A two-dimensional donor with mass ratio 0.1, odd in x and z: a lower bound from the local energy, built term by term

An electron moves in the xz plane at distance r from a charge 1 fixed at the origin, and at distance ρ from the z axis. Its mass is 0.1 along z and 1 across, so throughout, the z terms of ∇² and of products of gradients are divided by 0.1. E is the lowest level that is odd in x and z. In the crystal's effective atomic units
  H = −∇²/2 + V, with V = −1/r.
A large variational calculation gives E ≈ −0.0198401 (computed), and the continuum for this symmetry starts at 0. The task is to prove a lower bound without a basis set.

The configurations are 0 ≤ ρ ≤ r. The lowest state is unique and has no nodes beyond those that its symmetry forces, so it is χ times a function of r and ρ², where χ = xz. As ∇²χ = 0, ∇²(χf) = χΔf, where Δf = ∇²f + 2∇χ·∇f/χ. Then, off the axis,
  |∇r|² = 10 − 9ρ²/r², |∇ρ|² = 1, ∇r·∇ρ = ρ/r, Δr = 23/r + 9ρ²/r³, Δρ = 2/ρ.

The local energy of φ = χ exp(−S) is
  W = Hφ/φ = V + ΔS/2 − |∇S|²/2.
For any state ψ of this form, integration by parts gives ⟨ψ|H − W|ψ⟩ = ∫|∇ψ − ψ∇φ/φ|²/2 ≥ 0, so E ≥ inf W (Barta's inequality). Here S must be finite inside the region. It may have cusps, but no kink across a line, which would add a delta function to W. W is concave in the coefficients of S, so optimizing them is a convex problem with one constraint for each configuration, and only a few constraints are active. Adding a multiple of f to S changes W at the rate Δf/2 − ∇S·∇f. It can raise the best bound by at most its coefficient times the sum of these rates, weighted by the active constraints' Lagrange multipliers. Limits are for ε → 0⁺. Where W diverges, the constraint is that its leading coefficient is not negative, and the rates are those of that coefficient. The rates use the printed coefficients. Multipliers and optimized values are only computed. The multipliers add up to 1, apart from those where W diverges, and negligible ones are left out. “Proved” means that W ≥ the bound, with its denominators cleared, was verified rigorously for all configurations by Bernstein subdivision. Proved bounds are rounded down, and the gaps and their percentages come from the bounds and E as printed.

Start with S = αr, for which
  W = (23α − 2)/(2r) + 9αρ²/(2r³) − 5α² + 9α²ρ²/(2r²).
With α = 0.087, E ≥ −0.0379 is proved, which leaves a gap of 0.018 to the computed E.
At the optimum, the active constraints are:
  (1) r = 20, ρ = 0 (along the axis): W = −5α² + 23α/40 − 1/20, multiplier 1
  (2) r = ε, ρ = 0 (at the origin, along the axis): εW → 23α/2 − 1, multiplier 0.026
Constraint (1) lies on ρ = 0, where
  W = (23α − 2)/(2r) − 5α².

Each new term comes from a scan of simple ones, with constants sized from the variational wave function. Every candidate in turn is added, with all the coefficients roughly optimized, and one is picked by how much of the gap it closes, with a penalty for a long Δf. The other candidates shown are sampled afterwards, favouring those that gain, but leaving out any that beat it or nearly tie. Pairs of the candidates shown are tried too, though some may be skipped. A pair is kept only if it looks clearly better than those tried that include the term picked and have no tiny coefficient. The search also tries dropping a term that it added earlier, or changing any constant in it. These tries are reported only when they are adopted.

Round 1. About 55 candidates are tried for a term βf, including these:
  f = ρ²/(r(100 + r)), Δf = 6/(r(100 + r)) − 7ρ²/(r³(100 + r)) − 27ρ⁴/(r⁵(100 + r)) − 7ρ²/(r²(100 + r)²) − 27ρ⁴/(r⁴(100 + r)²) + 20ρ²/(r(100 + r)³) − 18ρ⁴/(r³(100 + r)³).
  f = ρ²/(100 + ρ²), Δf = 6/(100 + ρ²) − 14ρ²/(100 + ρ²)² + 8ρ⁴/(100 + ρ²)³.
  f = ρ²/r, Δf = 6/r − 7ρ²/r³ − 27ρ⁴/r⁵.
  f = ρ⁴/r², Δf = 20ρ²/r² − 2ρ⁴/r⁴ − 72ρ⁶/r⁶. It makes ε²W → −2β² at r = 1/ε, ρ = 1/ε, so β = 0.
  f = ln(100 + ρ²), Δf = 6/(100 + ρ²) − 4ρ²/(100 + ρ²)².
With all the coefficients optimized again:
  f | rates at (1), (2) | weighted sum | best β | bound
  ρ²/(r(100 + r)) | 0.0013, 0.03 | 0.0021 | 2.2 | −0.0336
  ρ²/(100 + ρ²) | 0.03, 0 | 0.03 | no gain (meaning under about 1% of what is left to gain)
  ρ²/r | 0.15, 3 | 0.23 | 0.022 | −0.0331
  ln(100 + ρ²) | 0.03, 0 | 0.03 | no gain
Keep ρ²/r, so that S = αr + βρ²/r.
With β = 0.021 and α = 0.082, E ≥ −0.0337 is proved, which leaves a gap of 0.014.
At the optimum, the active constraints are:
  (1) r = 20, ρ = 0 (along the axis): W = −5α² + 23α/40 + 3β/20 − 1/20, multiplier 1
  (2) r = ε, ρ = ε (at the origin, perpendicular to the axis): εW → 16α − 14β − 1, multiplier 0.012
  (3) r = ε, ρ = 0 (at the origin, along the axis): εW → 23α/2 + 3β − 1, multiplier 0.0045

Round 2. About 55 candidates are tried for a term γf, including these:
  f = ln(1000 + r²), Δf = 66/(1000 + r²) − 40r²/(1000 + r²)² + 36ρ²/(1000 + r²)².
  f = r²/(1000 + r²), Δf = 2000(33000 − 7r² + 36ρ²)/(1000 + r²)³.
  f = ρ⁴/(r³(10 + r)), Δf = 20ρ²/(r³(10 + r)) + 27ρ⁴/(r⁵(10 + r)) − 135ρ⁶/(r⁷(10 + r)) + 29ρ⁴/(r⁴(10 + r)²) − 63ρ⁶/(r⁶(10 + r)²) + 20ρ⁴/(r³(10 + r)³) − 18ρ⁶/(r⁵(10 + r)³).
  f = r²/(500 + r²), Δf = 1000(16500 − 7r² + 36ρ²)/(500 + r²)³.
  f = ρ⁶/r⁵, Δf = 42ρ⁴/r⁵ + 125ρ⁶/r⁷ − 315ρ⁸/r⁹.
Two more from the sample are left out, because their weighted sums of rates are unreliable.
With all the coefficients optimized again:
  f | rates at (1), (2), (3) | weighted sum | best γ | bound
  ln(1000 + r²) | −0.0039, 0, 0 | −0.0039 | no gain
  r²/(1000 + r²) | −0.0057, 0, 0 | −0.0057 | no gain
  ρ⁴/(r³(10 + r)) | 0, −4.4, 0 | −0.053 | −0.088 | −0.0304
  r²/(500 + r²) | −0.011, 0, 0 | −0.011 | no gain
  ρ⁶/r⁵ | 0, −74, 0 | −0.89 | −0.0053 | −0.0313
Keep ρ⁴/(r³(10 + r)), so that S = αr + βρ²/r + γρ⁴/(r³(10 + r)).
With γ = −0.09, β = 0.034 and α = 0.0781, E ≥ −0.0305 is proved, which leaves a gap of 0.011.
At the optimum, the active constraints are:
  (1) r = 1/ε, ρ = 0 (far away, along the axis): W → −5α², multiplier 1
  (2) r = 1.418ε, ρ = ε (at the origin, at 45° to the axis): the coefficient of 1/ε in W, multiplier 0.051
  (3) r = ε, ρ = 0 (at the origin, along the axis): εW → 23α/2 + 3β − 1, multiplier 0.025

Round 3. About 55 candidates are tried for a term δf, including these:
  f = r²/(10 + r), Δf = 66/(10 + r) − 63r/(10 + r)² + 27ρ²/(r(10 + r)²) + 20r²/(10 + r)³ − 18ρ²/(10 + r)³.
  f = ρ⁴/(3000 + r²), Δf = 20ρ²/(3000 + r²) − 82ρ⁴/(3000 + r²)² + 80r²ρ⁴/(3000 + r²)³ − 72ρ⁶/(3000 + r²)³. It makes ε²W → −2δ² at r = 1/ε, ρ = 1/ε, so δ = 0.
  f = ρ⁶/r⁵.
  f = ρ⁴/(500 + r²), Δf = 20ρ²/(500 + r²) − 82ρ⁴/(500 + r²)² + 80r²ρ⁴/(500 + r²)³ − 72ρ⁶/(500 + r²)³. It makes ε²W → −2δ² at r = 1/ε, ρ = 1/ε, so δ = 0.
With all the coefficients optimized again:
  f | rates at (1), (2), (3) | weighted sum | best δ | bound
  r²/(10 + r) | −0.78, 0, 0 | −0.78 | −0.058 | −0.0250
  ρ⁶/r⁵ | 0, 2.3, 0 | 0.12 | 0.0035 | −0.0301
Keep r²/(10 + r), so that S = αr + βρ²/r + γρ⁴/(r³(10 + r)) + δr²/(10 + r).
With δ = −0.06, γ = −0.5, β = 0.085 and α = 0.131, E ≥ −0.0253 is proved, which leaves a gap of 0.0055.
At the optimum, the active constraints are:
  (1) r = 24.5, ρ = 0 (along the axis): multiplier 0.63
  (2) r = 12.8, ρ = 9.6 (at 49° to the axis): multiplier 0.31
  (3) r = 1/ε, ρ = 0 (far away, along the axis): W → −5α² − 10αδ − 5δ², multiplier 0.06

Round 4. About 55 candidates are tried for a term ηf, including these:
  f = ρ⁴/(10 + r)⁴, Δf = 20ρ²/(10 + r)⁴ − 124ρ⁴/(r(10 + r)⁵) − 36ρ⁶/(r³(10 + r)⁵) − 180ρ⁶/(r²(10 + r)⁶) + 200ρ⁴/(10 + r)⁶.
  f = ρ²/(200 + ρ²), Δf = 6/(200 + ρ²) − 14ρ²/(200 + ρ²)² + 8ρ⁴/(200 + ρ²)³.
  f = r², Δf = 66. It makes ε²W → −20η² at r = 1/ε, ρ = 0, so η = 0.
  f = ln(100 + ρ²).
With all the coefficients optimized again:
  f | rates at (1), (2), (3) | weighted sum | best η | bound
  ρ⁴/(10 + r)⁴ | 0, −0.0011, 0 | −0.00034 | −4.1 | −0.0236
  ρ²/(200 + ρ²) | 0.015, −0.0020, 0.015 | 0.0097 | 0.73 | −0.0219
  ln(100 + ρ²) | 0.03, −0.0029, 0.03 | 0.020 | 0.42 | −0.0214
Keep ln(100 + ρ²), so that S = αr + βρ²/r + γρ⁴/(r³(10 + r)) + δr²/(10 + r) + η ln(100 + ρ²).
With η = 0.4, δ = −0.06, γ = −0.2, β = 0.047 and α = 0.125, E ≥ −0.0215 is proved, which leaves a gap of 0.0017.
At the optimum, the active constraints are:
  (1) r = 41, ρ = 12.5 (at 18° to the axis): multiplier 0.62
  (2) r = 16.4, ρ = 12.6 (at 50° to the axis): multiplier 0.28
  (3) r = 9.6, ρ = 0 (along the axis): multiplier 0.1

Round 5. About 50 candidates are tried for a term ζf, including these:
  f = ρ⁴/(10 + r)⁴.
  f = ρ⁴/(1000 + r²), Δf = 20ρ²/(1000 + r²) − 82ρ⁴/(1000 + r²)² + 80r²ρ⁴/(1000 + r²)³ − 72ρ⁶/(1000 + r²)³. It makes ε²W → −2ζ² at r = 1/ε, ρ = 1/ε, so ζ = 0.
  f = r²ρ²/(1000 + r²), Δf = 6r²/(1000 + r²) + 74ρ²/(1000 + r²) − 154r²ρ²/(1000 + r²)² + 72ρ⁴/(1000 + r²)² + 80r⁴ρ²/(1000 + r²)³ − 72r²ρ⁴/(1000 + r²)³. It makes ε²W → −2ζ² at r = 1/ε, ρ = 1/ε, so on its own it needs ζ = 0.
  f = r²/(500 + r²).
  f = r²ρ²/(500 + r²), Δf = 6r²/(500 + r²) + 74ρ²/(500 + r²) − 154r²ρ²/(500 + r²)² + 72ρ⁴/(500 + r²)² + 80r⁴ρ²/(500 + r²)³ − 72r²ρ⁴/(500 + r²)³. It makes ε²W → −2ζ² at r = 1/ε, ρ = 1/ε, so on its own it needs ζ = 0.
  f = ρ²/(200 + ρ²).
With all the coefficients optimized again:
  f | rates at (1), (2), (3) | weighted sum | best ζ | bound
  ρ⁴/(10 + r)⁴ | 0.00032, −0.0016, 0 | −0.00025 | −1.2 | −0.02121
  r²/(500 + r²) | −0.0047, 0.013, 0.016 | 0.0023 | 0.080 | −0.02133
  ρ²/(200 + ρ²) | −0.0014, −0.0036, 0.015 | −0.00038 | −0.54 | −0.02128
Some of their pairs, including the one that looked best, as ζf + κg:
  f | g | best ζ, κ | bound
  r²ρ²/(1000 + r²) | r²ρ²/(500 + r²) | −0.0013, 0.0013 | −0.02128
  r²/(500 + r²) | ρ²/(200 + ρ²) | 0.19, −1.1 | −0.02078
  ρ⁴/(10 + r)⁴ | ρ²/(200 + ρ²) | −0.98, −0.65 | −0.02102
  ρ⁴/(10 + r)⁴ | r²/(500 + r²) | −1.3, 0.018 | −0.02120
Keep r²/(500 + r²) and ρ²/(200 + ρ²), so that S = αr + βρ²/r + γρ⁴/(r³(10 + r)) + δr²/(10 + r) + η ln(100 + ρ²) + ζr²/(500 + r²) + κρ²/(200 + ρ²).
With κ = −1.1, ζ = 0.19, η = 0.9, δ = −0.02, γ = −0.2, β = 0.044 and α = 0.0834, E ≥ −0.02081 is proved, which leaves a gap of 0.00097.

In all, S = 0.0834r + 0.044ρ²/r − 0.2ρ⁴/(r³(10 + r)) − 0.02r²/(10 + r) + 0.9 ln(100 + ρ²) + 0.19r²/(500 + r²) − 1.1ρ²/(200 + ρ²)
gives E ≥ −0.02081. The gap is 5.4% of the first one, and 4.9% of the binding energy. Optimized, all the terms give −0.02078, and leaving out one that was added earlier would give:
  without ρ²/r: −0.0247
  without ρ⁴/(r³(10 + r)): −0.0220
  without r²/(10 + r): −0.0304
  without ln(100 + ρ²): −0.02181
  without r²/(500 + r²): −0.02128